Free energy of a five-colour vertex model on the square lattice

Each edge of the infinite square lattice has one of the colours a, b, c, d, e. Counting the distinct colours on its four edges, a vertex has Boltzmann weight 1 with one colour or two colours; 2 with three colours or four colours. Bound κ = lim Z^(1/N), where Z sums these weights on a rectangle of N vertices, with the outgoing edges free. The free energy per vertex is −kT ln κ.

Bounds are rounded outwards (lower ones down, upper ones up). Gaps and percentages come from the printed numbers.

Let λₙ and μₙ be the growth factors of Z per row on an open strip and on a cylinder, with rows of n vertices. Building Z column by column instead uses a matrix S that is symmetric, because the weights are mirror symmetric. Rayleigh's principle for S, with half of a strip as trial vector, gives κ^(n−m) ≥ λₙ/λₘ for even m < n, and tr Sⁿ gives κⁿ ≤ μₙ for even n (Calkin–Wilf).

Each growth factor is the top eigenvalue of a transfer matrix T, in which a row stands for the n edges that lead to the next. Rows equivalent under spatial symmetry or any permutation of the states form one class. Entry (i, j) sums the weights of all rows of class j that can follow one of class i.

With no vertices a row is one free edge, so λ₀ = 5.
Strip of 1, on a alone: λ₁ = 221.
Strip of 2, on aa, ab: T = [1993 7840; 1960 7792], so λ₂ = (9785 + √95094001)/2 ≈ 9768.3.
Cylinder of 2, joined both ways round, on aa, ab: T = [413 1580; 395 1565], so μ₂ = 989 + 2√238969 ≈ 1966.7.
Strip of 3, on aaa, aab, aba, abc: T = [18041 141136 69956 208272; 17642 139876 68954 207450; 17489 137908 69107 205692; 17356 138300 68564 206138] maps (2, 2, 2, 2) to (874810, 867844, 860392, 860716), so 860392/2 ≤ λ₃ ≤ 874810/2. Numerically, λ₃ ≈ 431764.
Cylinder of 3, on aaa, aab, abc: T = [3637 42492 41868; 3541 41709 41346; 3489 41346 41085] maps (2, 2, 2) to (175994, 173192, 171840), so 171840/2 ≤ μ₃ ≤ 175994/2. Numerically, μ₃ ≈ 86330.

Each eigenvalue lies between a Rayleigh quotient and the largest ratio (Tv)ᵢ/vᵢ of a positive vector (Collatz–Wielandt), and what follows uses those enclosures unrounded, or the exact values. The table takes the best m, and gives the least gap so far in ln κ over the estimated entropy, Δ ≈ 3.19 per vertex. The times at n = 3 and 5 include finding μₙ.
n | m | κ ≥ | κ ≤ | gap/Δ | time
1 | 0 | 44.2000 | – | – | <0.01 s
2 | 0 | 44.2002 | 44.3474 | 0.10% | <0.01 s
3 | 2 | 44.2004 | – | 0.10% | 0.02 s
4 | 2 | 44.20048 | 44.20062 | 9.9×10⁻⁵% | 0.09 s
5 | 4 | 44.20048 | – | 9.9×10⁻⁵% | 0.5 s
6 | 4 | 44.20048789 | 44.20048804 | 1.1×10⁻⁷% | 3 s

Parity matters here: μ₃^(1/3) = 44.1965 is below κ.

Altogether 3.7887358272 ≤ ln κ ≤ 3.7887358307. Averaging each vertex weight independently, like Pauling, gives κ ≈ 25 × 1105/625 = 44.200, whose logarithm lies 0.00035% of Δ below the lower bound.